Zero-point energy of BrNC with the exact kinetic energy

In BrNC, let ρ₁ and ρ₂ be the vectors from the central N to Br and C, in units of 1.786 and 1.173 Å, and θ the angle between them. Put uᵢ = 1/|ρᵢ|, zᵢ = 1 − uᵢ and d = cos θ + 1. With the commonest isotopes and the centre of mass removed, in cm⁻¹,

H = −0.06697∇₁² − 1.021∇₂² − (0.6143∇₁ + 0.9354∇₂)² + V₁ + V₂ + (0.06697u₁² + 1.021u₂²)(7050d − 1690d²) + W,
V₁ = 313000z₁² − 695000z₁³ + 1×10⁸ z₁⁶,
V₂ = 573000z₂² − 431000z₂³ + 3000000z₂⁶,
W = −3100z₁z₂.

The potential was fitted to B3LYP/def2-TZVPP gradients near equilibrium, except for the sixth powers, which were added to keep each Vᵢ above most of its quadratic term. The bend had its last coefficient reduced in size, to leave it one minimum. The rounded numbers define H. Bound the lowest of its levels E₀ ≤ E₁ ≤ … with zero angular momentum. All claims are about this model, not about experiment.

Bounds, including any figure marked "at least", are rounded outwards (lower ones down, upper ones up), and the coefficients of inequalities in the safe direction. Gaps and percentages come from the printed bounds.

Three steps lead to a solvable operator below H. The term with the sum of gradients is the central N atom's kinetic energy, which is nonnegative and is dropped. By Sturm's theorem V₁ ≥ 250000z₁² and V₂ ≥ 466000z₂². And completing squares, −3100z₁z₂ ≥ −2620z₁² − 917z₂².

At zero angular momentum ψ depends only on the lengths ρᵢ and on c = cos θ, and on ρ₁ρ₂ψ each −∇ᵢ² acts as −∂²/∂ρᵢ² + uᵢ²L², with L² = −∂_c(1 − c²)∂_c. What is left therefore separates, since both bonds see the same angular operator L² + 7050d − 1690d². Its lowest levels λ are at least 118, 353.03 and 585.59, as found in Legendre polynomials with the potential among high degrees replaced by its minimum.

Each bond is then a Kratzer problem k(−∂²/∂ρ² + λu²) + Dz², with levels D(1 − g/n²) for g = D/k and n = v + ½ + √(g + λ + ¼), v = 0, 1, …. For N–Br, k = 0.06697 and D = 250000 − 2620 = 247380, so g ≈ 3693890 and the lowest has n − √g ≈ 0.530763 and an energy of at least 136.57. For N–C, k = 1.021 and D = 466000 − 917 = 465083, so g ≈ 455517 and the lowest has n − √g ≈ 0.587597 and an energy of at least 808.76. Adding the two bonds' energies at the same λ, for quanta (v₁, v₂, angular), gives E₀ ≥ 945.33 from (0, 0, 0), E₁ ≥ 1200.24 from (0, 0, 1), E₂ ≥ 1202.34 from (1, 0, 0) and E₃ ≥ 1452.22 from (0, 0, 2) (200 ms).

That bound on E₀ is 634 under the best upper bound below, or 40% of E₀. In the best trial state below (uncertified), the central atom's kinetic energy accounts for 403 of it, the lowered stretching curves for 125 and the cross terms for 3; the other 103 is gained by relaxing the state.

Temple's inequality needs a bound on E₁ above E₀ ≈ 1578.9, and 1200.24 is below it. Call the separable operator H₀. The levels of H₀ + t(H − H₀) rise with t, so a lower bound at one t holds at all larger t, and for H. If at some t a level's Ritz value is under the known bound on the next, Lehmann's method bounds that level and all lower ones from below. Starting from the separable state (0, 0, 4), with 520 functions (28 s):

t | known | Ritz value of the level beneath, at this t | new bounds
0.06 | E₁₀ ≥ 1947.31 | 1887.9 | E₉ ≥ 1887.9, E₆ ≥ 1797.5
0.16 | E₆ ≥ 1797.5 | 1774.2 | E₅ ≥ 1774.2
0.18 | E₅ ≥ 1774.2 | 1748.8 | E₄ ≥ 1748.7
0.22 | E₄ ≥ 1748.7 | 1727.0 | E₃ ≥ 1726.9
0.44 | E₃ ≥ 1726.9 | 1711.8 | E₂ ≥ 1711.7
0.54 | E₂ ≥ 1711.7 | 1691.9 | E₁ ≥ 1691.9

Now take ρ₁^840.7 exp(−839ρ₁) ρ₂^550.8 exp(−550ρ₂) (1 − cos θ)^66 times a polynomial in ρ₁, ρ₂ and cos θ. All integrals are rational multiples of its norm (3.1 s). The Ritz energy ε is an upper bound, and with E₁ ≥ 1691.9 and the variance σ², Temple's lower bound is ε − σ²/(1691.9 − ε), provided that the denominator is positive.

degree | functions | ε | σ² | Temple's bound | gap/E₀
0 | 1 | 1639.0 | 147800 | below 0 | –
2 | 10 | 1583 | 14840 | 1446 | 8.7%
4 | 35 | 1580 | 1379 | 1566 | 0.89%
6 | 84 | 1579.0 | 133.3 | 1577.7 | 0.082%
8 | 165 | 1578.92 | 13.43 | 1578.79 | 0.0082%
10 | 286 | 1578.910 | 1.292 | 1578.897 | 0.00082%

So 1578.897 ≤ E₀ ≤ 1578.910 for BrNC. The harmonic frequencies of this H are 2142.11, 565.99, 231.37 and 231.37, and half their sum, 1585.42, is too high by at least 6.5. The best state has ⟨z₁⟩ = 0.00295, ⟨z₂⟩ = 0.00314 and ⟨d⟩ = 0.015, uncertified.

Gaps and ratios use the printed bounds unless stated. Intermediate decimals and uncertified values are each rounded from full precision. The final lower bound is the row of degree 10.